Classical Heisenberg spins on the centred rectangular lattice, with J₁ and J₂

The infinite centred rectangular lattice consists of the integer points (x, y) with x + y even, with metric R² = x² + 2y². Each site has a classical unit vector S in three dimensions, and H = Σ J Sᵢ·Sⱼ, counting each pair once, with couplings labelled by symmetry class.

class | R² | example | pairs per site
1 | 3 | (0,0) to (1,1) | 2
2 | 4 | (0,0) to (2,0) | 1

Bound the ground-state energy per site, E₀, for (J₁, J₂) = (5, 3), (5, 1), (5, 4) and (−10, 7).

Decimal bounds are rounded outwards (lower ones down, upper ones up). The field that saturates the spins is rounded up, and gaps come from the printed bounds.

The Luttinger–Tisza method relaxes |S| = 1 on every site to ⟨|S|²⟩ = 1 on average. The energy is then a quadratic form in Fourier modes, so E₀ ≥ min λ(k), where λ is Λ = ½ Σ J e^(ik·r), summed over the separations r. Here k·r = ux + vy.
Λ = 2J₁ cos u cos v + J₂ cos 2u

Symmetric points of the zone give:
k₁ = (0°, 0°): 2J₁ + J₂
k₂ = (90°, 90°): −J₂
k₃ = (0°, 180°): J₂ − 2J₁

For (5, 3), in terms of each class's mean C = ⟨Sᵢ·Sⱼ⟩, the energy per site is E = 10C₁ + 3C₂ ≥ −13. A squared sum of the spins a, b, c, … of a cluster is never negative, and averaging it over the cluster's symmetry images constrains these means. Brackets give the classes of its pairs. Elaborate squares can do better than simple ones, but are listed only where they match the best bound from λ.
On the triangle a (0,0), b (2,0), c (1,1) [ac, bc in class 1; ab in 2], ⟨|a + b + 2c|²⟩ = 6 + 8C₁ + 2C₂, so L₁ = 3 + 4C₁ + C₂ ≥ 0.
On the sites of L₁, L₂ = ⟨|a + b + c|²⟩ = 3 + 4C₁ + 2C₂ ≥ 0. So E + 15/2 = 2L₁ + (1/2)L₂ ≥ 0.
In floating point, λ = 13, −3, −7 at the symmetric points. A numerical search suggests the line k = (q, 180°). Along it, with t = cos q, λ = 6t² − 10t − 3, which is least at t = 5/6, where it is −43/6. The least found is −43/6, at k = (33.6°, 180°). A grid of N steps along each reciprocal period misses at most B(2π/N)²/8, where B sums bounds on Λ's second derivatives in those phases. With B = 16, the grids N = 8, 64, 8192 (refined only where needed, in interval arithmetic) have the least λ = −7.0711, −7.1666, −7.16667, and so prove E₀ ≥ −8.4, −7.186, −7.1667.
Coplanar spins at azimuth k·r on the site at r, with k = (33.6°, 180°), all at polar angle 90° (as whenever none is given), have C = (−0.83292, 0.38752) and E ≤ −7.1666. So −7.1667 ≤ E₀ ≤ −7.1666. Relative to the size of the upper bound, the gaps were 81% (bonds), 4.7% (squares) and 0.0014% (Luttinger–Tisza, all from the grid and rounding). The lower bound used only ⟨|S|²⟩ = 1, so it holds for every mode. The uniform mode has eigenvalue 13, so at magnetization M, E ≥ −7.1667 + 20.1667M², and a field h ≥ 40.34, which adds −hM, saturates the spins.

For (5, 1), E = 10C₁ + C₂ ≥ −11. Better, E + 9 = L₁ + 6(1 + C₁) ≥ 0.
Here λ = 11, −1, −9 at the symmetric points. The least found is −9, at k₃.
Collinear spins with k = (0°, 180°) have C = (−1, 1) and E = −9. So E₀ = −9. The gaps were 22% (bonds) and 0 (squares).

For (5, 4), E = 10C₁ + 4C₂ ≥ −14. Better, E + 15/2 = L₁ + (3/2)L₂ ≥ 0.
Here λ = 14, −4, −6 at the symmetric points. A numerical search suggests the line k = (q, 0). Along it, with t = cos q, λ = 8t² + 10t − 4, which is least at t = −5/8, where it is −57/8. The least found is −57/8, at k = (128.7°, 0°). With B = 18, the grids N = 8, 64, 8192 have the least λ = −7.0711, −7.1243, −7.1250, and so prove E₀ ≥ −8.5, −7.146, −7.1251.
Coplanar spins with k = (128.7°, 0°) have C = (−0.62524, −0.21814) and E ≤ −7.1249. So −7.1251 ≤ E₀ ≤ −7.1249. The gaps were 96% (bonds), 5.3% (squares) and 0.0028% (Luttinger–Tisza, all from the grid and rounding).

For (−10, 7), E = −20C₁ + 7C₂ ≥ −27.
On the sites of L₁, ⟨|a + b − 2c|²⟩ = 6 − 8C₁ + 2C₂, so L₃ = 3 − 4C₁ + C₂ ≥ 0.
On the sites of L₁, L₄ = ⟨|a + b − c|²⟩ = 3 − 4C₁ + 2C₂ ≥ 0. So E + 15 = 3L₃ + 2L₄ ≥ 0.
Here λ = −13, −7, 27 at the symmetric points. A numerical search suggests the line k = (q, 0). Along it, with t = cos q, λ = 14t² − 20t − 7, which is least at t = 5/7, where it is −99/7. The least found is −99/7, at k = (44.4°, 0°). With B = 34, the grids N = 8, 64, 8192 have the least λ = −14.1421, −14.1421, −14.14286, and so prove E₀ ≥ −16.8, −14.184, −14.1429.
Coplanar spins with k = (44.4°, 0°) have C = (0.71447, 0.02094) and E ≤ −14.1428. So −14.1429 ≤ E₀ ≤ −14.1428. The gaps were 91% (bonds), 6.1% (squares) and 0.00071% (Luttinger–Tisza, all from the grid and rounding).